The critical coupling of a well with an algebraic tail in four dimensions

A particle in four dimensions has H = p² − λv, with ħ = 1, v = y⁵ and y = 1/(1 + r²). Enclose the coupling λ₁ above which it has a negative level.

Bounds are rounded outwards (lower ones down, upper ones up), and β is rounded up. Gaps and percentages come from the rounded numbers as printed.

The lowest state f is radial. Here ∇²f = f″ + 3f′/r, with weight r³. Below, f, g, h and both sides of the rule for −∇² carry an unwritten factor y, which gives the zero-energy decay. Let G invert f ↦ −∇²f; here −∇² takes yⁿ to (4n + 4)[(n + 2)yⁿ⁺² − nyⁿ⁺¹]. Then 1/λ₁ is the top eigenvalue of the positive Birman–Schwinger operator K = Gv. The trace of K is ∫rv dr/2 = 1/16, so λ₁ ≥ 16.

For f > 0 and g = Kf, −∇²g = vf, so Barta's inequality and the Rayleigh quotient of g give inf f/g ≤ λ₁ ≤ ∫vfg/∫vg². Integrals use ∫yⁿ⁺¹/∫yⁿ = n/(n + 2) with that factor squared and the weight, in units of ∫y².

With f = 1, vf = y⁵ and g = (1/80)h, where h = 1 + y + y² + y³.
  (1 + y)(1 + y²)(f/g − 20) = 60 − 20y − 20y² − 20y³ = (1 − y)(60 + 40y + 20y²) ≥ 0
  ∫vfh = 1/5 + 1/7 + 3/28 + 1/12 = 8/15
  ∫vh² = 1/5 + 2/7 + 9/28 + 1/3 + 1/5 + 6/55 + 1/22 = 6907/4620
So λ₁ ≥ 20 and λ₁ ≤ 80·(8/15)/(6907/4620) = 197120/6907 < 28.54.

By the trace, K's other eigenvalues are at most 1/16 − 6907/197120 ≤ 0.028 = β. This f has ∫vf² = 1/5, and Temple's inequality for K gives λ₁ ≥ (∫vfg − β∫vf²)/(∫vg² − β∫vfg) = (1/150 − 0.028·(1/5))/(6907/29568000 − 0.028·(1/150)) > 22.72.

So 22.72 ≤ λ₁ ≤ 28.54, a gap of 21% of λ₁ itself. Numerically (uncertified) λ₁ ≈ 28.090. On the same scale the lower bounds 16.00, 20.00 and 22.72 miss it by 43%, 29% and 19%, and the upper by 1.6%.